Dipole sum rules for the m = 2 state of planar hydrogen, and the bounds that they give

In atomic units and the continuum, H = −½∇² − 1/r in the plane, and ψ is its nodeless state with m = 2, of energy E = −2/25. The operator W = x + iy raises its angular momentum by 1. Let w be the weights of the normalized Wψ on the levels of H, continuum included, and ω their energies above E, in units of 2|E|. From the sums t_k = Σw/ωᵏ, bound X = Σww′/(ω + ω′), this channel's dispersion sum for two such systems; and J = Σwω/(ω² + ν²), this channel's part of the response at the imaginary frequency iν with ν = 2. Bounds are rounded outwards. Widths are taken from the printed bounds; other table entries, intermediate steps and diagnostics use unrounded values.

With s = 2r/5, the reduced radial function of Wψ is g = s^(7/2) e⁻ˢ, with the moments ⟨s⁻²⟩ = 2/21, ⟨s⁻¹⟩ = 2/7, ⟨s⟩ = 4, ⟨s²⟩ = 18 and ⟨s³⟩ = 90. In its channel, K = (H − E)/(2|E|) acts as K sʲg = [(j + 1)sʲ⁻¹ − ½j(j + 6)sʲ⁻²]g. Its lowest levels are ω₁ = ½(1 − (5/7)²) = 12/49 and ω₂ = ½(1 − (5/9)²) = 28/81, and the continuum starts at ½. Since Kg = g/s, t₋₁ = 2/7 and t₋₂ = 2/21.

Inverse powers stay polynomial (Dalgarno–Lewis). Matching from the top power down gives K⁻¹g = (7/4 + s/2)g, K⁻²g = (259/48 + 37s/24 + s²/6)g and K⁻³g = (11095/576 + 1585s/288 + 101s²/144 + s³/24)g. So t₁ = 7/4 + 2 = 15/4, t₂ = ‖K⁻¹g‖²/‖g‖² = 49/16 + 7 + 9/2 = 233/16, and likewise t₃ = 11069/192, t₄ = 531809/2304 and t₅ = 25727093/27648. All sums to t₁₈ take 28 ms in exact arithmetic. They are moments in u = 1/ω, which lies between 0 and 49/12. Gauss's rule with k free nodes matches 2k moments, and Radau's, with one more node fixed, matches 2k + 1. If a function's next derivative keeps one sign, so does the error of either.

For X, the kernel uu′/(u + u′) has negative even derivatives in each variable, so Gauss's rule for w is too high. That for wω, with the kernel u²u′²/(u + u′), is too low. One node each gives 1/(2t₋₁) = 7/4 ≤ X ≤ t₁/2 = 15/8. Two nodes for w are the roots of 33/4 − 73u/12 + u², with 0.1461 at 2.041 and 0.8539 at 4.043. So X ≤ 0.1461²×1.0204 + 2×0.1461×0.8539×1.3562 + 0.8539²×2.0213 ≈ 1.834. For wω they are 0.0635 at 1.750 and 0.2222 at 4.000.
k | last sum used | lower | upper | width/X
1 | t₁ | 1.75 | 1.88 | 7.1%
2 | t₃ | 1.8315 | 1.8340 | 0.14%
3 | t₅ | 1.833233 | 1.833282 | 0.0027%
4 | t₇ | 1.8332687 | 1.8332699 | 6.5×10⁻⁵%
The closed-form spectrum gives X = 1.83327 to six digits (uncertified).

J is the integral of v/(1 + 4v) over v = u², with weights wω whose moments are t₋₁, t₁, t₃, …; these rules are its Padé approximants. The mean is t₁/t₋₁ = 105/8, and the function is concave, so J ≤ (15/4)/(1 + 105/2) = 15/214 ≈ 0.07010. The odd derivatives are positive, so a node at v = 0 gives a lower bound, with no use of the gap. The other node is t₃/t₁ = 11069/720, so J ≥ (15/4)/(1 + 11069/180) = 675/11249 ≈ 0.0600. This holds although the power series in ν diverges beyond ω₁ = 12/49.
k | last sum used | Radau | Gauss | width/J
1 | t₃ | 0.0600 | 0.0701 | 15%
2 | t₇ | 0.0669 | 0.0696 | 3.9%
3 | t₁₁ | 0.06843 | 0.06933 | 1.3%
4 | t₁₅ | 0.06887 | 0.06921 | 0.49%
The closed-form spectrum gives J = 0.0691059 to six digits (uncertified).